Three lower bounds compared for a well between two plateaus

A particle on the line has H = −d²/dx² + V with V = −tanh⁴x − 4 tanh³x + 8 tanh²x (ħ²/2m = 1). E₀ is its lowest energy. Bound E₀ by a solvable potential, by a factorization and by Temple's inequality.

Bounds are rounded outwards (lower ones down, upper ones up). Gaps, percentages and ratios of misses come from the rounded numbers as printed.

Put t = tanh x ∈ (−1, 1), so that t′ = 1 − t² and V = −t⁴ − 4t³ + 8t², which tends to 11 on the left and 3 on the right.

The Rosen–Morse potential V₀ = 15t²/4 − 3t/4 has levels eₙ = 15/4 − (3/2 − n)² − (9/64)/(3/2 − n)² while 3/2 − n > √6/4, and a continuum from 3. Since
  V − V₀ + 1/8 = −t⁴ − 4t³ + 17t²/4 + 3t/4 + 1/8 = (t + 1/12)²[(1 − t)(t + 29/6) + 1/16] + (629/6912 − 17t/432) ≥ 0
min–max gives E₀ ≥ 23/16 − 1/8 = 21/16.

For real W(x), integrating ‖ψ′ + Wψ‖² by parts gives H = A†A + U, with A = d/dx + W and U = V + W′ − W². As A†A ≥ 0, E₀ ≥ inf U, and a number lies under U if the difference can be written with no negative term. With W = kt² + bt + a, U = −(k² + 1)t⁴ − (2bk + 2k + 4)t³ + (−2ak − b² − b + 8)t² + (2k − 2ab)t + b − a², and inf U is largest near a = −0.280, b = 2.02 and k = −0.709. For W = −3t²/4 + 2t − 1/4,
  W′ = 3t³/2 − 2t² − 3t/2 + 2 and W² = 9t⁴/16 − 3t³ + 35t²/8 − t + 1/16
  U = −25t⁴/16 + t³/2 + 13t²/8 − t/2 + 31/16
  U − 949/500 = −25t⁴/16 + t³/2 + 13t²/8 − t/2 + 79/2000 = (t − 3/20)²[(t + 1)(51/32 − 25t/16) + 97/1280] + (t/6400 + 991/512000) ≥ 0
so E₀ ≥ 949/500 = 1.898.

Let E₁ be the bottom of the rest of the spectrum. The Rosen–Morse potential V₀ = 6t² − 2t has levels eₙ = 6 − (2 − n)² − 1/(2 − n)² while 2 − n > 1, and a continuum from 4. Since
  V − V₀ + 1 = −t⁴ − 4t³ + 2t² + 2t + 1 = (1 − t)[(t + 1/3)²(t + 13/3) + 14/27] ≥ 0
min–max gives E₁ ≥ 4 − 1 = 3. If E₁ ≥ ρ, then (H − E₀)(H − ρ) ≥ 0, so a state of mean energy η < ρ and variance σ² gives Temple's bounds η − σ²/(ρ − η) ≤ E₀ ≤ η.

For ψ = φ = e^(x/2) sech²x, (H − 7/4)ψ = (−t⁴ − 4t³ + 2t² + 2t)φ. Averaging over the normalized φ², (n + 4)⟨tⁿ⁺¹⟩ = n⟨tⁿ⁻¹⟩ + ⟨tⁿ⟩, so ⟨t⟩ = 1/4, ⟨t²⟩ = 1/4, ⟨t³⟩ = 1/8, ⟨t⁴⟩ = 1/8, ⟨t⁵⟩ = 5/64, ⟨t⁶⟩ = 5/64, ⟨t⁷⟩ = 7/128 and ⟨t⁸⟩ = 7/128. Then
  (ψ, (H − 7/4)ψ) = ⟨−t⁴ − 4t³ + 2t² + 2t⟩ = −1/8 − 1/2 + 1/2 + 1/2 = 3/8
  ‖(H − 7/4)ψ‖² = ⟨t⁸ + 8t⁷ + 12t⁶ − 20t⁵ − 12t⁴ + 8t³ + 4t²⟩ = 7/128 + 7/16 + 15/16 − 25/16 − 3/2 + 1 + 1 = 47/128
so η = 7/4 + 3/8 = 17/8 and σ² = 47/128 − (3/8)² = 29/128. Thus E₀ ≥ 17/8 − (29/128)/(3 − 17/8) = 209/112 > 1.866.

So 1.898 ≤ E₀ ≤ 2.125, a gap of 25% of the binding energy (0.907 below the continuum at 3). Numerically (uncertified) E₀ ≈ 2.0930. On the same scale the lower bounds 1.312, 1.898 and 1.866 miss it by 86%, 21% and 25%, and the upper by 3.5%. Here the factorization comes 0.227/0.195 ≈ 1.2 times closer than Temple's inequality.